Temple's inequality for a well between two plateaus

(a) A particle on the line has H = −d²/dx² + V with V = 8 tanh⁴x − (1/4) tanh²x − tanh x (ħ²/2m = 1). E₀ is its lowest energy. Enclose E₀ from the mean and variance of H in simple states, with a proved bound on the next level.
(b) As in (a), with V = 8 tanh⁴x − (1/4) tanh²x − 4 tanh x.

Bounds are rounded outwards (lower ones down, upper ones up), ρ is rounded down, and energy variances are rounded up. Gaps and percentages come from the rounded numbers as printed.

(a) Put t = tanh x ∈ (−1, 1), so that t′ = 1 − t² and V = 8t⁴ − t²/4 − t, which tends to 35/4 on the left and 27/4 on the right.

Let E₁ be the bottom of the rest of the spectrum. The Rosen–Morse potential V₀ = 70t²/9 − 7t/9 has levels eₙ = 70/9 − (7/3 − n)² − (49/324)/(7/3 − n)² while 7/3 − n > √14/6, and a continuum from 7. Since
  V − V₀ + 9/4 = 8t⁴ − 289t²/36 − 2t/9 + 9/4 = 8(t² − 1/2)² + (1 − t)(t/36 + 1/4) ≥ 0
min–max gives E₁ ≥ 3407/576 − 9/4 = 2111/576.

If E₁ ≥ ρ, then (H − E₀)(H − ρ) ≥ 0, so a state of mean energy η < ρ and variance σ² gives Temple's bounds η − σ²/(ρ − η) ≤ E₀ ≤ η. Take ρ = 18/5.

For ψ = φ = e^(x/4) sech²x, (H − 31/16)ψ = (8t⁴ − 25t²/4)φ. Averaging over the normalized φ², (n + 4)⟨tⁿ⁺¹⟩ = n⟨tⁿ⁻¹⟩ + (1/2)⟨tⁿ⟩, so ⟨t²⟩ = 17/80, ⟨t⁴⟩ = 61/640, ⟨t⁶⟩ = 225/4096 and ⟨t⁸⟩ = 5907/163840. Then
  (ψ, (H − 31/16)ψ) = ⟨8t⁴ − 25t²/4⟩ = 61/80 − 85/64 = −181/320
  ‖(H − 31/16)ψ‖² = ⟨64t⁸ − 100t⁶ + 625t⁴/16⟩ = 5907/2560 − 5625/1024 + 7625/2048 = 5503/10240
so η = 31/16 − 181/320 = 439/320 and σ² = 5503/10240 − (181/320)² < 0.218. Thus E₀ ≥ 439/320 − 0.218/(18/5 − 439/320) > 1.274.

So 1.274 ≤ E₀ ≤ 1.372, a gap of 6.0% of the zero-point energy (1.62). Numerically (uncertified) E₀ ≈ 1.3550. On the same scale the lower bound misses it by 5.0%, and the upper by 1.0%. Weinstein's η − σ, which is first order in σ, gives only E₀ ≥ 0.904 for this state.

(b) Put t = tanh x ∈ (−1, 1), so that t′ = 1 − t² and V = 8t⁴ − t²/4 − 4t, which tends to 47/4 on the left and 15/4 on the right.

The Rosen–Morse potential V₀ = 88t²/9 − 32t/9 has levels eₙ = 88/9 − (8/3 − n)² − (256/81)/(8/3 − n)² while 8/3 − n > 4/3, and a continuum from 56/9. Since
  V − V₀ + 18/5 = 8t⁴ − 361t²/36 − 4t/9 + 18/5 = 8(t² − 5/8)² + (1 − t)(t/36 + 17/36) + 1/360 ≥ 0
min–max gives E₁ ≥ 1319/225 − 18/5 = 509/225.

Take ρ = 9/4.

For ψ = φ = e^(5x/4) (sech x)^(5/2), (H − 15/16)ψ = (8t⁴ − 9t² + 9t/4)φ. Averaging over the normalized φ², (n + 5)⟨tⁿ⁺¹⟩ = n⟨tⁿ⁻¹⟩ + (5/2)⟨tⁿ⟩, so ⟨t⟩ = 1/2, ⟨t²⟩ = 3/8, ⟨t³⟩ = 31/112, ⟨t⁴⟩ = 407/1792, ⟨t⁵⟩ = 667/3584, ⟨t⁶⟩ = 2295/14336 and ⟨t⁸⟩ = 44015/360448. Then
  (ψ, (H − 15/16)ψ) = ⟨8t⁴ − 9t² + 9t/4⟩ = 407/224 − 27/8 + 9/8 = −97/224
  ‖(H − 15/16)ψ‖² = ⟨64t⁸ − 144t⁶ + 36t⁵ + 81t⁴ − 81t³/2 + 81t²/16⟩ = 44015/5632 − 20655/896 + 6003/896 + 32967/1792 − 2511/224 + 243/128 = 21599/39424
so η = 15/16 − 97/224 = 113/224 and σ² = 21599/39424 − (97/224)² < 0.361. Thus E₀ ≥ 113/224 − 0.361/(9/4 − 113/224) > 0.297.

So 0.297 ≤ E₀ ≤ 0.505, a gap of 10% of the zero-point energy (2.02). Numerically (uncertified) E₀ ≈ 0.4520. On the same scale the lower bound misses it by 7.7%, and the upper by 2.6%. Weinstein's η − σ, which is first order in σ, gives only E₀ ≥ −0.097 for this state.